CH₃ torsion in (E)-1-chloropropene: the A–E splitting

The CH₃ group of (E)-1-chloropropene (SMILES C/C=C/Cl) turns about its C–C bond. In cm⁻¹, on 2π-periodic functions,

H = −6.97 d²/dφ² + V, V = 724(1 − cos 3φ)/2 − 4(1 − cos 6φ)/2.

V was fitted to MP2/def2-TZVP energies along a relaxed scan, and F = 6.97 comes from the reduced moment of inertia; the rounded numbers define H.

H mixes the waves exp(imφ) only within a class of m modulo 3. Let E_A and E_E be the lowest levels for m ≡ 0 and m ≡ 1, and bound δ = E_E − E_A. All claims are about this model, not about experiment.

Bounds, including derived ones, are rounded outwards (lower ones down, upper ones up). Widths, ratios and the difference of two Ritz values come from the printed numbers.

With c = cos 3φ, V = 358 − 362c + 4c² ≥ 0. The positive function exp(bc) has local energy Hψ/ψ = V + 62.73(bc − b²(1 − c²)). At b = 1.55 that is 207.2912 − 264.7685c + 154.7088c², least at c = 0.856, so by Barta's inequality both levels are at least 94.01.

In plane waves the diagonal is 6.97m² + 360, and m is coupled to m ± 3 by −181 and to m ± 6 by 1. For E_E keep the 5 waves m = −5, −2, 1, 4, 7, whose diagonal entries are 534.25, 387.88, 366.97, 471.52, 701.53. The lowest eigenvector of this block is about (0.243, 0.580, 0.666, 0.384, 0.116), and gives E_E ≤ 105.15.

Since V ≥ 0 and E_E ≤ 105.2, on the omitted waves H − E_E is at least the diagonal matrix 6.97m² − 105.2, which is 340.88 at m = −8, 591.8 at m = 10, 738.17 at m = −11 and 1072.73 at m = 13, and larger beyond. Eliminating them (a Schur complement) therefore takes at most Σₘ H_am H_mb/(6.97m² − 105.2) from the block, as a matrix in a and b. The corners lose 181²/340.88 + 1²/738.17 = 96.108 at m = −5 and 181²/591.8 + 1²/1072.73 = 55.359 at m = 7; the off-diagonal entries beside them lose −0.531 and −0.306, and the diagonal loses 0.00293 at m = −2 and 0.00169 at m = 4. With 97.30 subtracted from its diagonal, the lowered block has the positive pivots 340.8, 195.0, 102.7, 58.35, 0.15. So E_E ≥ 97.30.

Keeping more waves of least |m| in each class gives:

waves | E_A | E_E | δ | width/final δ | time
1 | ≤ 360.0 | ≤ 367.0 | no bound | – | 2 ms
3 | [−25, 134] | [−559, 139] | [−693, 164] | 380000 | 8 ms
5 | [99.38, 104.08] | [97.30, 105.15] | [−7, 6] | 5800 | 20 ms
7 | [101.49, 101.62] | [101.45, 101.69] | [−0.17, 0.20] | 160 | 20 ms
9 | [101.5290, 101.5305] | [101.5308, 101.5344] | [0.0003, 0.0054] | 2.3 | 40 ms
11 | [101.5293589, 101.5293675] | [101.531616, 101.531643] | [0.002248, 0.002285] | 0.016 | 70 ms
13 | [101.529360147, 101.529360175] | [101.53162055, 101.53162066] | [0.00226037, 0.00226052] | 6.6×10⁻⁵ | 80 ms

With 1 wave the omitted floor, 62.73 at |m| = 3, is not above the rounded upper bound 360, so E_A has no Schur bound. Barta's bound misses E_A by 7.5, or 3300 times δ, and the Schur bound overtakes it with 5 waves. The two levels' brackets separate with 9 waves. The difference of two Ritz values is no bound: with 7 waves it is 0.070. For (E)-1-chloropropene the splitting is 67.764 to 67.769 MHz, 0.000324 of the free rotor's value 6.97 cm⁻¹.

Changing one thing at a time:

change | waves | E_A | δ | lower end/0.00226037
CD₃ (F = 4.3) | 17 | [80.421, 80.422] | [5.036×10⁻⁵, 5.037×10⁻⁵] | 0.0223
CT₃ (F = 3.4) | 19 | [71.750, 71.751] | [5.577×10⁻⁶, 5.578×10⁻⁶] | 0.00247
cos 6φ term dropped | 13 | [102.47, 102.48] | [0.00219934, 0.00219954] | 0.973
coefficient 724 lowered to 620 | 13 | [93.505, 93.506] | [0.005515, 0.005516] | 2.44
coefficient 724 raised to 830 | 15 | [109.12, 109.13] | [0.0009622, 0.0009623] | 0.426

Without the term in cos 6φ H is Mathieu's operator with q = 724/62.73 ≈ 11.5415. The deep-well formula 376.38·√(2/π)·q^(3/4)·exp(−4√q) gives 0.002358, which is 1.07 times the certified 0.00219934.

Gaps and ratios use the printed bounds unless stated. Intermediate decimals and uncertified values are each rounded from full precision. The final splitting is the row with 13 waves.